Frustrating spins 5/2 on a bow tie

All 5 sites have spin s = 5/2. H = Σ J Sᵢ·Sⱼ over 6 bonds:
J = 4 on 1–2, 1–3, 1–4
J = 1 on 4–5
J = x on 1–5, 2–3
As x rises from 0, bound the first point x* at which the ground state's total spin changes.

Bounds are rounded outwards (lower ones down, upper ones up), and the intercepts and slopes of the states' lines are rounded up. Percentages come from the printed bounds.

Write H = A + xB. For x ≤ 0, Lieb–Mattis applies to the sublattices {1,5} and {2,3,4}, of spins 2×5/2 = 5 and 3×5/2 = 15/2, so S = 5/2. Let E be the lowest energy with S = 5/2, and F that of the other 12 sectors. Certified diagonalization (<0.1 s) gives, at x = 0:
S | multiplets | energy ≥ | slope ⟨B⟩ ≤
1/2 | 45 | −72.505 | 3.478
3/2 | 84 | −82.382 | 7.471
5/2 | 111 | −92.292 | 12.466
7/2 | 120 | −90.859 | 11.114
9/2 | 115 | −88.923 | 9.355
11/2 | 100 | −86.405 | 7.173
The 7 sectors left out have energy ≥ −83.200.

Split B into solvable pieces:
  S₁·S₅ ≥ −(5/2)×(5/2 + 1) = −8.75
  S₂·S₃ ≥ −(5/2)×(5/2 + 1) = −8.75
So B ≥ −8.75 − 8.75 = −17.5. By Weyl, F ≥ −90.859 − 17.5x while E's state at x = 0 gives E ≤ −92.291 + 12.466x, so x* ≥ 1.432/29.966 ≥ 0.0477.

E and F are concave, so they lie above their chords and below their states' lines ⟨A⟩ + x⟨B⟩. The spin holds while one of E's lines is under F's chords, and has changed once one of F's lines is under E's chords. A coarse scan first finds the spin changed at x = 1, so start there.
x = 1: E ≥ −79.835 with line −92.279 + 12.445x, and F ≥ −80.062 (S = 9/2) with line −88.406 + 8.346x.
  −92.279 + 12.445x minus F's chord is −1.42 at 0 and 0.228 at 1, so x* ≥ 1×1.42/1.648 ≥ 0.861.
  −88.406 + 8.346x minus E's chord is 3.886 at 0 and −0.225 at 1, so x* ≤ 1×3.886/4.111 ≤ 0.946.
x = 0.9: E ≥ −81.08 with line −92.282 + 12.448x, and F ≥ −81.062 (S = 7/2) with line −90.633 + 10.636x.
  [0, 0.9] is safe: at worst, at 0.9, −81.078 < −81.062.
  −92.282 + 12.448x minus F's chord is −0.0168 at 0.9 and 0.228 at 1, so x* ≥ 0.9 + 0.1×0.0168/0.2448 ≥ 0.9068.
  −90.633 + 10.636x minus E's chord is 0.0194 at 0.9 and −0.162 at 1, so x* ≤ 0.9 + 0.1×0.0194/0.1814 ≤ 0.9107.
x = 0.913: E ≥ −80.9178 with line −92.2821 + 12.4473x, and F ≥ −80.9233 (S = 7/2) with line −90.6259 + 10.6274x.
  −92.2821 + 12.4473x minus F's chord is −0.01753 at 0.9 and 0.0055849 at 0.913, so x* ≥ 0.9 + 0.013×0.01753/0.0231149 ≥ 0.9098.
  −90.6259 + 10.6274x minus E's chord is 0.01876 at 0.9 and −0.0052838 at 0.913, so x* ≤ 0.9 + 0.013×0.01876/0.0240438 ≤ 0.9102.

So 0.9098 ≤ x* ≤ 0.9102. The width is 0.044% of the lower end, and Weyl's bound reached 5.2% of that end. To first order in x, S = 7/2 would cross at (−90.859 + 92.292)/(12.466 − 11.114) ≈ 1.06. Classical spins start to cant near 0.800. Further diagonalization finds a ground state with S = 7/2 at x = 0.912; S = 9/2 at x = 1; S = 15/2 at x = 1.5 and 2; S = 11/2 at x = 3; S = 7/2 at x = 5; S = 5/2 at x = 10.